Bottom of the lowest band, from local energies, in a tetragonal lattice with space group P4₂mc

A particle in the infinite continuum has H = −∇² + V, where

V = 0.8 C₁ + C₂ + 0.5 C₃
C₁ = cos x + cos y
C₂ = cos x sin z − cos y sin z
C₃ = sin 2z

The coordinates are the phases bᵢ·r of the cell's reciprocal basis, so ∇² = ∂x² + ∂y² + 0.75∂z², with energies in units of ħ²b₁²/2m. Reciprocal vectors G = (h, j, l) have integer entries, and |G|² = h² + j² + 0.75l². Bound the least energy E₀, which is measured from V's mean.

Bounds are rounded outwards (lower ones down, upper ones up). Percentages come from the printed numbers.

Term by term V ≥ −(0.8×2 + 1×2 + 0.5×1) = −4.1, and subdividing the cell proves V ≥ v = −2.21. To improve on E₀ ≥ −2.21, write H = (∇ + ∇S)†·(∇ + ∇S) + ε, with S real and periodic. Here ε = V + ∇²S − |∇S|² is the local energy of exp(−S). The first term is nonnegative and annihilates exp(−S), so min ε ≤ E₀ ≤ max ε (Barta).

Build S from C₁, C₂ and C₃. Each symmetrized wave C below has −∇²C = tC, so its coefficient in ∇Cᵢ·∇Cⱼ is that in CᵢCⱼ times (tᵢ + tⱼ − t)/2.

wave | t | size at most
C₁ | 1 | 2
C₂ | 1.75 | 2
C₃ | 3 | 1
C₄ = cos x cos z − cos y cos z | 1.75 | 2
C₅ = cos x cos y | 2 | 1
C₆ = cos 2z | 3 | 1
C₇ = cos 2x + cos 2y | 4 | 2
C₈ = cos x sin 2z + cos y sin 2z | 4 | 2
C₉ = cos 2x sin z − cos 2y sin z | 4.75 | 2
C₁₀ = cos x cos y cos 2z | 5 | 1
C₁₁ = cos 2x cos 2z + cos 2y cos 2z | 7 | 2
C₁₂ = cos x cos 3z − cos y cos 3z | 7.75 | 2
C₁₃ = cos 4z | 12 | 1

C₁² = 1 + 2 C₅ + (1/2) C₇, so |∇C₁|² = 1 − (1/2) C₇
C₁C₂ = (1/2) C₉, so ∇C₁·∇C₂ = −(1/2) C₉
C₁C₃ = C₈, so ∇C₁·∇C₃ = 0
C₂² = 1/2 − C₅ − (1/2) C₆ + (1/4) C₇ + C₁₀ − (1/4) C₁₁, so |∇C₂|² = 7/8 − (3/4) C₅ − (1/8) C₆ − (1/16) C₇ − (3/4) C₁₀ + (7/16) C₁₁
C₂C₃ = (1/2) C₄ − (1/2) C₁₂, so ∇C₂·∇C₃ = (3/4) C₄ + (3/4) C₁₂
C₃² = 1/2 − (1/2) C₁₃, so |∇C₃|² = 3/2 + (3/2) C₁₃

For S = s₁C₁ + s₂C₂ + s₃C₃, ε has mean −s₁² − 0.875 s₂² − 1.5 s₃², and its terms include C₁ times 0.8 − s₁, C₂ times 1 − 1.75 s₂ and C₃ times 0.5 − 3 s₃.

The coefficients 0.8, 4/7 and 1/6 would make ∇²S cancel V. Tuned for a term-by-term estimate, S = 0.37 C₁ + 0.25 C₂ + 0.16 C₃ gives
ε = −0.2299875 + 0.43 C₁ + 0.5625 C₂ + 0.02 C₃ − 0.06 C₄ + 0.046875 C₅ + 0.0078125 C₆ + 0.07235625 C₇ + 0.0925 C₉ + 0.046875 C₁₀ − 0.02734375 C₁₁ − 0.06 C₁₂ − 0.0384 C₁₃.
The waves add up to at most 2.7694 in size, so E₀ ≥ −3.000, which is no better than v.

Tuned for the true minimum, S = 0.41 C₁ + 0.34 C₂ + 0.14 C₃ gives
ε = −0.29865 + 0.39 C₁ + 0.405 C₂ + 0.08 C₃ − 0.0714 C₄ + 0.0867 C₅ + 0.01445 C₆ + 0.091275 C₇ + 0.1394 C₉ + 0.0867 C₁₀ − 0.050575 C₁₁ − 0.0714 C₁₂ − 0.0294 C₁₃.
At (0, π, 3π/2), ε ≈ −0.869, and subdivision proves −0.921 ≤ ε ≤ 0.87 everywhere.

Since min ε is concave in S, it can be maximized numerically, and then proved by subdivision. The listed waves join S in order of their terms' sizes in the last ε above. The shortfall is measured from the upper end of −0.7021 ≤ E₀ ≤ −0.7020, which Ritz's method and a Schur complement give in 641 fully symmetric functions (the ground state is positive, so it has that symmetry).

waves in S | rounded coefficients of C₁, C₂, C₃ | E₀ ≥ | relative shortfall | time
C₁, C₂ and C₃ | 0.42, 0.34, 0.14 | −0.920 | 31% | 0.1 s
+ C₇, C₉ | 0.42, 0.35, 0.14 | −0.903 | 29% | 0.2 s
+ C₄, C₁₁, C₁₂ | 0.55, 0.42, 0.15 | −0.815 | 16% | 2.6 s
+ C₅, C₆, C₈, C₁₀, C₁₃ | 0.54, 0.44, 0.16 | −0.752 | 7.1% | 0.5 s
+ 13 more from the previous row's ε | 0.57, 0.45, 0.16 | −0.737 | 5.0% | 0.7 s

Add one wave to C₁, C₂ and C₃ and optimize again, for six of the ten others. C₉ with a rounded coefficient of 0.0017 gives E₀ ≥ −0.912 (removing 3.7% of the shortfall) and C₁₂ with −0.0039 gives −0.911 (4.1%). C₄, C₅, C₇ and C₁₁ each remove little or nothing.

Second-order perturbation theory gives −0.8²×1/1 − 1²×(1/2)/1.75 − 0.5²×(1/2)/3 ≈ −0.9674, which is provably too low, by about 38% of |E₀|.